Weighted cluster bounds for the extended Hubbard model on the three-leg ladder at n = 1

Spin-½ electrons move on an infinite one-dimensional lattice with sites A, B and C in each cell. Each cell's bonds, with the far end's cell offset in brackets, are of three types:
  α (legs): A–A(1), C–C(1), with t = 1, V = 1
  β (legs): B–B(1), with t = 1, V = 1
  γ (rungs): A–B, B–C, with t = 0.5, V = 0.5
Coordination numbers are 3 for A and C, and 4 for B.

  H = Σ_bonds [−t T_ij + V q_i q_j] + Σ_sites (U/2) q_i²,

with T_ij = Σ_σ (c†_iσ c_jσ + h.c.) and q_i = n_i − 1. Here U = 6. There is n = 1 electron per site, and e is the ground-state energy per site. How well do clusters of 2 to 8 sites bound e from below?

Bounds are rounded outwards (lower ones down, upper ones up), and levels are rounded down unless marked “about”. Unless stated otherwise, gaps and percentages come from the printed numbers.

Single bonds. Sharing each site's terms equally among its bonds writes H as a sum of two-site operators h.
  α, 2 per cell (1 = A, 2 = A): h = −T_12 + q_1 q_2 + (q_1² + q_2²). With N = 0 to 4 electrons the lowest levels are 3, 0, 0.5 − 0.5√17 ≥ −1.5616, 0 and 3.
  β, 1 per cell (1 = B, 2 = B): h = −T_12 + q_1 q_2 + 0.75(q_1² + q_2²). The levels are 2.5, −0.25, 0.25 − 0.25√65 ≥ −1.7656, −0.25 and 2.5.
  γ, 2 per cell (1 = A, 2 = B): h = −0.5 T_12 + 0.5 q_1 q_2 + q_1² + 0.75 q_2². The levels are 2.25, 0.875 − 0.125√17 ≥ 0.3596, 0.625 − 0.125√89 ≥ −0.5543, 0.875 − 0.125√17 ≥ 0.3596 and 2.25.
The minima add, so e ≥ [2 × (−1.5616) − 1.7656 + 2 × (−0.5543)]/3 ≥ −1.9992.

Upper bounds come from trial states. Uncorrelated sites, filled at random so as to minimize just the on-site terms, have energy 0. A Hartree–Fock state in a doubled cell (local spins up to 0.42, hardly any net spin) gives e ≤ −0.4261. Matrix-product states of bond dimension 16, 40 and 100 give e ≤ −0.3994, −0.4782 and −0.5017. A gap is the distance from a lower bound to −0.5017, relative to the energy 0.5017 gained over the uncorrelated sites.

Anderson's clusters. Averaging a ground state over the lattice's symmetries keeps its energy and gives equivalent terms equal means. The equivalent sites are A ~ C. So if a cluster operator h has the same total coefficient, for each type of term, as one cell of H, then 3e = ⟨h⟩, which is at least the lowest level λ of h over all sectors of particle number and Sᶻ. Particle–hole symmetry makes a chemical potential unnecessary. A cluster's means refer to the lowest state of h, or to a mixture if there are several. Several clusters (I, II, …) may share h, and then their λ add. In equal sharing, each of them counts once for every symmetric copy that it has per cell. The table gives the lower bound on e when each total is shared equally, and when the shares are optimized. Sites are named by position, so B1 is site B of cell 1.
row | sites | shape | bonds | largest sector | equal weights | optimized | gap | seconds
(a) | A0 B0 A1; B0 B1 B2 | path; path | 1α 1γ; 2β | 9 | −1.2953 | −1.1442 | 128% | <0.1
(b) | A0 B0 A1; A0 B0 B1 | path; path | 1α 1γ; 1β 1γ | 9 | −1.6107 | −1.3071 | 161% | <0.1
(c) | A0 B0 A1 B1 | 4-ring | 1α 1β 2γ | 36 | −1.2429 | −1.2429 | 148% | <0.1
(d) | A0 B0 A1 B1 A2 | 4-ring, one dangling site | 2α 1β 2γ | 100 | −0.9277 | −0.8510 | 70% | 0.1
(e) | A0 B0 A1 B1 A2 B2 | two 4-rings | 2α 2β 3γ | 400 | −0.8030 | −0.6870 | 37% | 0.3
(f) | A0 A1 B1 A2 B2 A3 | 4-ring, two dangling sites | 3α 1β 2γ | 400 | −0.9279 | −0.8196 | 63% | 0.2
(g) | A0 B0 A1 B1 A2 B2 A3 | two 4-rings, one dangling site | 3α 2β 3γ | 1225 | −0.7538 | −0.6336 | 26% | 2
(h) | A0 B0 A1 B1 C1 A2 B2 | two 4-rings, one dangling site | 2α 2β 4γ | 1225 | −0.8974 | −0.6738 | 34% | 0.9
(i) | A0 B0 A1 B1 A2 B2 A3 B3 | three 4-rings | 3α 3β 4γ | 4900 | −0.7243 | −0.6025 | 20% | 8
With equal weights (f) and (h) each lose to some smaller cluster. Optimized, (e) with 6 sites beats every equal-weight row.

Number the sites as listed, from 1. Row (a) has bonds α 13, γ 12 in I and β 12 23 in II. Its optimized weights round to
  h on I = −2 T_13 − T_12 + 4.57 q_1² + 1.43 q_3² + 0.01 q_2² + 2 q_1 q_3 + q_1 q_2.
  h on II = −(T_12 + T_23)/2 + 0.38(q_1² + q_3²)/2 + 2.61 q_2² + (q_1 q_2 + q_2 q_3)/2.
With 0, 1, 2, … electrons the lowest levels are about 9.01, 0.52, −2.813, −2.813, −2.813, 0.52, 9.01 on I; 3.99, 0.22, −0.51, −0.620, −0.51, 0.22, 3.99 on II. The proved minima give e ≥ [−2.8129 − 0.6199]/3 ≥ −1.1443. A separate certificate, not shown, has less rounded coefficients, and its own minima over all particle numbers give −1.1442.

Row (d) has bonds α 13 35, β 24, γ 12 34. Its optimized weights round to
  h = −1.08 T_13 − 0.92 T_35 − T_24 − 0.39 T_12 − 0.61 T_34 + 0.48 q_1² + 5.23 q_3² + 0.29 q_5² + 1.66 q_2² + 1.34 q_4² + 0.9 q_1 q_3 + 1.1 q_3 q_5 + q_2 q_4 + 0.22 q_1 q_2 + 0.78 q_3 q_4.
The levels are about 13.00, 4.62, 0.80, −1.14, −2.35, −2.553, −2.35, −1.14, 0.80, 4.62, 13.00. The proved minimum gives e ≥ −2.5530/3 = −0.8510.

Row (e) has bonds α 13 35, β 24 46, γ 12 34 56. Its optimized weights round to
  h = −2(T_13 + T_35)/2 − (T_24 + T_46)/2 − 0.16(T_12 + T_56)/2 − 0.84 T_34 + 1.08(q_1² + q_5²)/2 + 4.92 q_3² + 0.43(q_2² + q_6²)/2 + 2.57 q_4² + 2(q_1 q_3 + q_3 q_5)/2 + (q_2 q_4 + q_4 q_6)/2 + 0.23(q_1 q_2 + q_5 q_6)/2 + 0.77 q_3 q_4.
The levels are about 13.00, 4.82, 0.76, −0.72, −1.49, −1.90, −2.061, −1.90, −1.49, −0.72, 0.76, 4.82, 13.00. The proved minimum gives e ≥ −2.0610/3 = −0.6870.

Row (h) has bonds α 13 36, β 24 47, γ 12 34 45 67. In its certificate, h is the sum over rows of the coefficient times the average of the operators.
operators | equal share | mean at equal shares (uncertified) | optimized coefficient, rounded
T_ij on γ bonds, total −1:
  T_12, T_67 | 1/2 | 0.51 | −0.11
  T_34 | 1/4 | 0.05 | −0.72
  T_45 | 1/4 | 0.24 | −0.17
q_i² on A and C, total 6:
  q_1², q_6² | 1/2 | 0.23 | 0.97
  q_3² | 1/4 | 0.34 | 5.02
  q_5² | 1/4 | 0.01 | 0.01
q_i² on B, total 3:
  q_2², q_7² | 2/3 | 0.18 | 0.43
  q_4² | 1/3 | 0.27 | 2.57
q_i q_j on γ bonds, total 1:
  q_1 q_2, q_6 q_7 | 1/2 | −0.03 | 0.2
  q_3 q_4 | 1/4 | −0.01 | 0.51
  q_4 q_5 | 1/4 | −0.01 | 0.29
The terms that leave no choice add −2(T_13 + T_36)/2 − (T_24 + T_47)/2 + 2(q_1 q_3 + q_3 q_6)/2 + (q_2 q_4 + q_4 q_7)/2.
The levels are about 13.00, 5.01, 0.79, −0.71, −1.53, −1.89, −2.018, −2.022, −2.018, −1.89, −1.53, −0.71, 0.79, 5.01, 13.00. The proved minimum gives e ≥ −2.0222/3 ≥ −0.6741. A separate certificate with less rounded coefficients gives −0.6738. Equal weights let ⟨T_12⟩ exceed ⟨T_34⟩ by 0.46, and the optimum brings both to about 0.33.

Reweighting (h) gains 0.2236, or 57% of its gap at equal weights. By the unrounded bounds of separate runs, reweighting only q_i² gives 72% of that gain, only T_ij gives 7% and only q_i q_j gives 2%. Reweighting all but q_i² gives 7%, all but T_ij gives 81% and all but q_i q_j gives over 99%.

The gap 0.1721 of (h) splits among the terms of H by the difference of their uncertified means:
term | coefficient per site | mean in the bound | in the best trial state | part of the gap
T_ij on α bonds | −2/3 | 1.078 | 0.811 | 0.178
T_ij on β bonds | −1/3 | 1.064 | 0.793 | 0.090
T_ij on γ bonds | −1/3 | 0.329 | 0.210 | 0.040
q_i² on A and C | 2 | 0.201 | 0.145 | −0.112
q_i² on B | 1 | 0.209 | 0.149 | −0.060
q_i q_j on α bonds | 2/3 | −0.096 | −0.063 | 0.022
q_i q_j on β bonds | 1/3 | −0.094 | −0.061 | 0.011
q_i q_j on γ bonds | 1/3 | −0.016 | −0.008 | 0.003

Result: −0.6025 ≤ e ≤ −0.5017, a gap of 20%. The lower bound comes from row (i), by a separate certificate that is not shown. The best mean-field energy found, −0.4261, is too high by 0.0756 to 0.1764.